Barta bounds for the 2sσ level of PN²¹⁺ at R = 0.3

An electron in ℝ³ has H = −½Δ − 15/r_A − 7/r_B in atomic units, with A and B fixed 0.3 apart. With ξ = (r_A+r_B)/0.3 and η = (r_B−r_A)/0.3, 2sσ is f(ξ)g(η), where f has one node and g has no node. We enclose its energy E without any integral.

Bounds are rounded outwards (lower ones down, upper ones up). Gaps come from the printed bounds.

For E = −(200/9)p², 2r_Ar_B(H−E) acts on fg as the sum of
X = −(ξ²−1)∂² − 2ξ∂ + p²(ξ²−1) − 6.6ξ and Y = −(1−η²)∂² + 2η∂ + p²(1−η²) − 2.4η.
X's second eigenvalue α and Y's lowest β grow with p and cancel at 2sσ, so α + β ≥ 0 at some p proves E ≥ −(200/9)p². Barta's inequality, applied between the nodes, keeps them within the ranges of Xf/f and Yg/g for trial functions with the right numbers of nodes. These ratios have poles unless Xf and Yg vanish at the nodes.

From below, take p = 1.3795, t = (ξ−1)/(ξ+1) in [0,1), and f = (ξ+1)^(1.3922) e^(−1.3795ξ)h(t). Then Xf/f has the term (2.759×2.3922 − 6.6)ξ ≥ 0.0000798, and the rest is −5.2333 − 1.9382t − [t(1−t)²h″ + (1 − 4.7336t − 1.7844t²)h′]/h. Put h = (t−0.19755)exp(∫v dt) with v = ℓ + (t−0.19755)(0.0004), where ℓ ≈ 0.0187 has the least degree that makes Xf vanish at 0.19755. That makes the rest
−0.1899 − 0.0001t + 0.0008t² − 0.0008t³ − (1×10⁻⁵)t⁴ − (2×10⁻⁷)t⁵,
whose turning and end values are −0.1899 at t = 0, −0.1899 at 0.08, −0.1899 at 0.57 and −0.1900 at 1. Adding the ξ term's 0.0000798, α ≥ −0.190.
Put g = exp(∫v dη) with v = 1.2102 + 0.1066η. Then Yg/g = 1.9030 − 2.4η − 1.9030η² − (1−η²)(1.5712 + 0.2580η + 0.0114η²) + 2η(1.2102 + 0.1066η)
= 0.3318 − 0.2376η − 0.1300η² + 0.2580η³ + 0.0114η⁴,
whose turning and end values are 0.1928 at η = −1, 0.3900 at −0.41, 0.1927 at 0.73 and 0.2336 at 1. So β ≥ 0.192, α + β ≥ 0.002, and E ≥ −(200/9)(1.3795)² ≥ −42.29. Here and below, coefficients are shown rounded, but each step and value uses the exact ones.

From above, take p = 1.375, and f = (ξ+1)^(1.4) e^(−1.375ξ)h(t). Then Xf/f has the term (2.75×2.4 − 6.6)ξ = 0, and the rest is −5.25 − 1.96t − [t(1−t)²h″ + (1 − 4.7t − 1.8t²)h′]/h. Put h = (t−0.1987)exp(∫v dt) with v ≈ 0.0194, which makes Xf vanish at 0.1987. That makes the rest
−0.2367 + 0.0009t − 0.0031t² − 0.0004t³,
whose turning and end values are −0.2367 at t = 0, −0.2366 at 0.14 and −0.2393 at 1. So α ≤ −0.236.
Put g = exp(∫v dη) with v = 1.282 + 0.032η. Then Yg/g = 1.8906 − 2.4η − 1.8906η² − (1−η²)(1.6755 + 0.0820η + 0.0010η²) + 2η(1.282 + 0.032η)
= 0.2151 + 0.0820η − 0.1521η² + 0.0820η³ + 0.0010η⁴,
whose turning and end values are −0.1000 at η = −1, 0.2288 at 0.40, 0.2257 at 0.82 and 0.2280 at 1. So β ≤ 0.229, α + β ≤ −0.007, and E ≤ −(200/9)(1.375)² ≤ −42.013.

At p = 1.3795, α's floor −0.190 becomes −1.48 with the node 0.19755 at 0.18755, −0.65 with the node 0.19755 at 0.20755 and −0.192 without the coefficient 0.0004. At p = 1.3795, β's floor 0.192 becomes −2.19 without the coefficient 1.2102 and −0.03 without the coefficient 0.1066. Without (ξ+1)^(1.3922), Xf/f would fall like −3.841ξ and give no bound.

Tuning p, the nodes and the polynomials in the two exponents, of the listed degrees in t and η, gives these bounds on E. It starts from a fit to the finite-difference results below. The slack is how far the floors lie under α and β at the true p.
degrees | lower | upper | gap/(−E) | slack under α, β | time
1, 0 | −60.2 | −30.7 | 70% | 0.0006, 3 | 50 ms
1, 1 | −43.5 | −41.9 | 3.8% | 0.0006, 0.2 | 60 ms
2, 2 | −42.28 | −42.05 | 0.55% | 3×10⁻⁵, 0.03 | 70 ms
2, 3 | −42.127 | −42.082 | 0.11% | 3×10⁻⁵, 0.006 | 80 ms
3, 4 | −42.0983 | −42.0900 | 0.020% | <10⁻⁶, 0.001 | 0.1 s
4, 6 | −42.093108 | −42.093008 | 0.00024% | <10⁻⁶, 9×10⁻⁶ | 0.1 s

Finite differences, uncertified, give E ≈ −42.0931 and α = −β ≈ −0.2233, with f vanishing at t ≈ 0.198. At degree 2, the best Yg/g touches its floor at −1.00 (weight 0.12) and 0.73 (weight 0.88), the weights being the Lagrange multipliers of the search for the highest floor. As a distribution these have ⟨η⟩ = 0.52 and ⟨η²⟩ = 0.59, against the true 0.62 and 0.52.